Quantum bond vibrations in p-xylylene, C₈H₈

In a Su–Schrieffer–Heeger model without Coulomb terms, 8 π electrons in all, each of spin ½, move on 8 carbon atoms, bonded along 1–2–3–4–5–6, 2–8–7–5. The one-electron matrix h has −t on each of the 8 bonds, and each t is the coordinate of its own untruncated oscillator, with the potential (t − 1)²/κ and the quantum ω. In units of an unstrained bond's hopping, κ = 0.6 and ω = 0.2. Enclose the ground energy E, counted from the free oscillators' zero-point energy.

Bounds are rounded outwards (lower ones down, upper ones up), and both terms of a bond's energy are rounded so as to lower it. The tables' gaps come from the printed numbers.

At t = 1, det(x + h) = (x − 1)(x + 1)(x³ + x² − 3x − 1)(x³ − x² − 3x + 1). The occupied Hückel levels are −2.170, −1.481, −1.000, −0.311, which before rounding give −9.925. A Lewis structure that doubles 1–2, 3–4, 5–6, 7–8, at t = 1.6, gives E ≤ −4·2.6 = −10.4.

At any geometry the electrons' energy is at least −tr|X|, with X = h − μ, and tr|X| ≤ tr(A + XA⁻¹X)/2 for every matrix A > 0. That is quadratic in the t's, so H lies above a set of softened harmonic oscillators. For μ = 0 and a diagonal A, each atom adds −A/2. A bond gains −ct², with c the mean of 1/A on its two atoms, and its ground energy is −c/(1 − κc) + (ω/2)(√(1 − κc) − 1).
A = 2, as in McClelland's bound, gives E ≥ −8·1 − 8(0.7143 + 0.0164) = −13.8456. Better, take A = 1.5 on the two atoms with one bond, 2 on the four atoms with two bonds and 2.5 on the two atoms with three bonds:
two bonds of type 1–3: c = 8/15, 1 − κc = 17/25, energy −0.7844 − 0.0176
two bonds of type 2–2: c = 1/2, 1 − κc = 7/10, energy −0.7143 − 0.0164
four bonds of type 2–3: c = 9/20, 1 − κc = 73/100, energy −0.6165 − 0.0146
So E ≥ −(2·1.5 + 4·2 + 2·2.5)/2 − 2·0.802 − 2·0.7307 − 4·0.6311 = −13.5898.

From above, relaxing the bonds to t = 1 + κp, with p the bond order, moves the levels to −2.93, −1.99, −1.52, −0.58, at an elastic cost of 2.083. From the unrounded levels, that determinant gives E ≤ −11.958, and mixing in states with one phonon and one electron–hole pair gives E ≤ −11.996 (10 ms). The unrounded levels' HOMO–LUMO gap goes from 0.622 to 1.169. The tables give upper minus lower bound relative to the upper bound's gain over Hückel, here 2.071. The choice A = |X|, with μ at the Fermi level, makes the inequality exact at one geometry. At the relaxed one its diagonal is 1.24, 2.20, 1.79, 1.79, 2.20, 1.24, 1.79, 1.79. The first two rows are worked above, and each later bound is a separate certificate with a full matrix A.
A | E ≥ | gap
a number | −13.8456 | 89%
by number of bonds | −13.5898 | 77%
|X| with every t ≈ 1.37 | −12.676 | 33%
|X| at the relaxed geometry | −12.162 | 8.0%
optimized (4 ms) | −12.157 | 7.8%

At the relaxed geometry the comparison potential touches the true one and is convex, so for classical nuclei that geometry is the global minimum (to 10⁻⁶ in energy). The optimized A leaves frequencies of 0.62, 0.62, 0.73, 0.75, 0.80, 0.83, 0.85, 0.86 times ω. Against the determinant it loses 0.199, 2.3% of that in the potential's minimum and 97.7% in zero-point energy, while the phonon admixture gains 0.038. Uncertified:
bonds | Hückel p | relaxed t | mean t in the lower bound
1–2, 5–6 | 0.76 | 1.50 | 1.48
2–3, 2–8, 4–5, 5–7 | 0.45 | 1.23 | 1.24
3–4, 7–8 | 0.82 | 1.52 | 1.50

one change | range of relaxed t | E ≥, relaxed A | E ≥, optimized A | E ≤ | gap
ω = 0.03 | as above | −11.990 | −11.990 | −11.964 | 1.3%
ω = 0.3 | as above | −12.264 | −12.253 | −12.013 | 11%
ω = 0.5 | as above | −12.467 | −12.440 | −12.044 | 19%
ω = 1 | as above | −12.975 | −12.879 | −12.108 | 35%
κ = 0.1 | 1.04 to 1.08 | −10.301 | −10.300 | −10.265 | 10%
κ = 0.2 | 1.09 to 1.17 | −10.674 | −10.673 | −10.607 | 9.7%
κ = 0.3 | 1.13 to 1.25 | −11.047 | −11.045 | −10.951 | 9.2%
κ = 1.2 | 1.39 to 2.08 | −14.401 | −14.394 | −14.141 | 6.0%
κ = 1.5 | 1.45 to 2.37 | −15.530 | −15.523 | −15.238 | 5.4%